A wire network of eight cells at flux 3/10 per square

1 2 3 ·
4 4 5 6
7 7 8 6
8 8 8 6

Equal digits mark the unit squares of one cell, and thin wires follow the cells' outlines. With f = 3/10 flux quanta per square, bound the lowest eigenvalue λ of (−i d/ds − a)², where a is the vector potential along a wire and junctions are Kirchhoff. In a superconductor, λ sets the Little–Parks shift of Tc.

Bounds are rounded outwards (lower ones down, upper ones up). Percentages come from the printed bounds.

From the picture's lower left corner, the junctions are at A(1, 4), B(2, 4), C(0, 3), D(1, 3), E(2, 3), F(3, 3), G(0, 2), H(2, 2), I(3, 2), J(0, 1), K(3, 0). A ring of length P whose flux is δ from an integer costs at least (2πδ/P)². Share out each wire's kinetic energy among rings:

cells enclosed | wires | P | flux | level | share | share×level ≥
1 | AC AD CD | 4 | 3/10 | 9π²/400 | 1/4 | 0.0555
2 | AB AD BE DE | 4 | 3/10 | 9π²/400 | 1/4 | 0.0555
7 | GH GJ HJ | 6 | 3/5 | 4π²/225 | 1/4 | 0.0438
5, 8 | EF EH FI HJ IK JK | 12 | 3/2 | π²/144 | 1/2 | 0.0342
3, 5, 6 | BE BF EH FK HI IK | 12 | 3/2 | π²/144 | 1/2 | 0.0342
4, 5, 7 | CD CG DE EF FI GJ HI HJ | 10 | 3/2 | π²/100 | 1/4 | 0.0246
1, 2, 4, 5 | AB AC BE CG EF FI GH HI | 10 | 3/2 | π²/100 | 1/4 | 0.0246
1, 2, 3, 4, 5, 6, 7, 8 | AB AC BF CG FK GJ JK | 16 | 9/2 | π²/256 | 1/2 | 0.0192

No wire's shares may exceed 1 in all, and each wire collects share×level from every ring through it. The phase θ is for later.

wire | cells beside it | ℓ | θ = 2πf∫x dy | share used | cost per probability
AB | 2 | 1 | 0 | 1 | 0.0555 + 0.0246 + 0.0192 = 0.0993
AC | 1 | 2 | 0 | 1 | 0.0555 + 0.0246 + 0.0192 = 0.0993
AD | 1, 2 | 1 | −3π/5 | 1/2 | 0.0555 + 0.0555 = 0.1110
BE | 2, 3 | 1 | −6π/5 | 1 | 0.0555 + 0.0342 + 0.0246 = 0.1143
BF | 3 | 2 | −9π/5 | 1 | 0.0342 + 0.0192 = 0.0534
CD | 1, 4 | 1 | 0 | 1/2 | 0.0555 + 0.0246 = 0.0801
CG | 4 | 1 | 0 | 1 | 0.0246 + 0.0246 + 0.0192 = 0.0684
DE | 2, 4 | 1 | 0 | 1/2 | 0.0555 + 0.0246 = 0.0801
EF | 3, 5 | 1 | 0 | 1 | 0.0342 + 0.0246 + 0.0246 = 0.0834
EH | 4, 5 | 1 | −6π/5 | 1 | 0.0342 + 0.0342 = 0.0684
FI | 5, 6 | 1 | −9π/5 | 1 | 0.0342 + 0.0246 + 0.0246 = 0.0834
FK | 6 | 5 | −36π/5 | 1 | 0.0342 + 0.0192 = 0.0534
GH | 4, 7 | 2 | 0 | 1/2 | 0.0438 + 0.0246 = 0.0684
GJ | 7 | 1 | 0 | 1 | 0.0438 + 0.0246 + 0.0192 = 0.0876
HI | 5, 8 | 1 | 0 | 1 | 0.0342 + 0.0246 + 0.0246 = 0.0834
HJ | 7, 8 | 3 | −6π/5 | 1 | 0.0438 + 0.0342 + 0.0246 = 0.1026
IK | 6, 8 | 2 | −18π/5 | 1 | 0.0342 + 0.0342 = 0.0684
JK | 8 | 4 | 0 | 1 | 0.0342 + 0.0192 = 0.0534

The cheapest wire bounds the whole, so λ ≥ 0.0534, set by BF, FK and JK. From above, London's trial state has constant modulus. If its phase winds (0, 0, 0, 1, 0, 1, 1, 1) times around the cells, its loop currents 2πj obey Kirchhoff's equations, with lengths as resistances and winding − flux as the source:

4j₁ − j₂ − j₄ = −3/10
−j₁ + 4j₂ − j₃ − j₄ = −3/10
−j₂ + 4j₃ − j₅ = −3/10
−j₁ − j₂ + 6j₄ − j₅ − 2j₇ = 1 − 3/5
−j₃ − j₄ + 4j₅ − j₆ − j₈ = −3/10
−j₅ + 8j₆ − 2j₈ = 1 − 9/10
−2j₄ + 6j₇ − 3j₈ = 1 − 3/5
−j₅ − 2j₆ − 3j₇ + 10j₈ = 1 − 6/5

Thus j ≈ (−0.09571, −0.12182, −0.13053, 0.03897, −0.10030, −0.00196, 0.07582, −0.00768), and Σj×(right side) ≈ 0.18176. Times 4π², over the total length 31, this gives λ ≤ 0.2315. The windings (0, 0, 1, 1, 0, 1, 1, 1) give the next-lowest value, 0.2779.

Solving on each wire gives an exact count. The levels below k² number Σ⌊kℓ/π⌋ plus the negative pivots of the Hermitian matrix with diagonal Σ cot kℓ and off-diagonals −Σexp(iθ)/sin kℓ.

Here every kℓ is below π, so only the pivots count.

k | pivots, A to K | count
0.3086 | 7.68, 6.27, 7.21, 6.32, 9.40, 6.27, 5.82, 6.66, 4.56, 2.30, 0.00068 | 0
0.3087 | 7.68, 6.27, 7.20, 6.32, 9.39, 6.27, 5.82, 6.65, 4.56, 2.30, −0.0013 | 1

The count gives 0.095233 ≤ λ ≤ 0.095296. The rings reach 56% of that upper bound, and London's exceeds it by 143%.

The three methods at this and other fields:

flux f | rings' bound, best shares | λ | London's bound | windings
1/12 | 0.0417 | 0.0791 to 0.0792 | 0.0896 | (0, 0, 0, 0, 0, 0, 0, 1)
1/6 | 0.0556 | 0.120 to 0.121 | 0.168 | (0, 0, 0, 1, 0, 0, 0, 1)
1/4 | 0.0503 | 0.102 to 0.103 | 0.203 | (0, 0, 0, 1, 0, 1, 0, 1)
3/10 | 0.0535 | 0.095233 to 0.095296 | 0.232 | (0, 0, 0, 1, 0, 1, 1, 1)
1/3 | 0.0302 | 0.0945 to 0.0946 | 0.254 | (0, 0, 1, 1, 0, 1, 1, 1)
5/12 | 0.0416 | 0.111 to 0.112 | 0.281 | (0, 0, 1, 1, 0, 1, 1, 2)
1/2 | 0.0576 | 0.0937 to 0.0938 | 0.262 | (0, 1, 0, 1, 1, 1, 1, 2)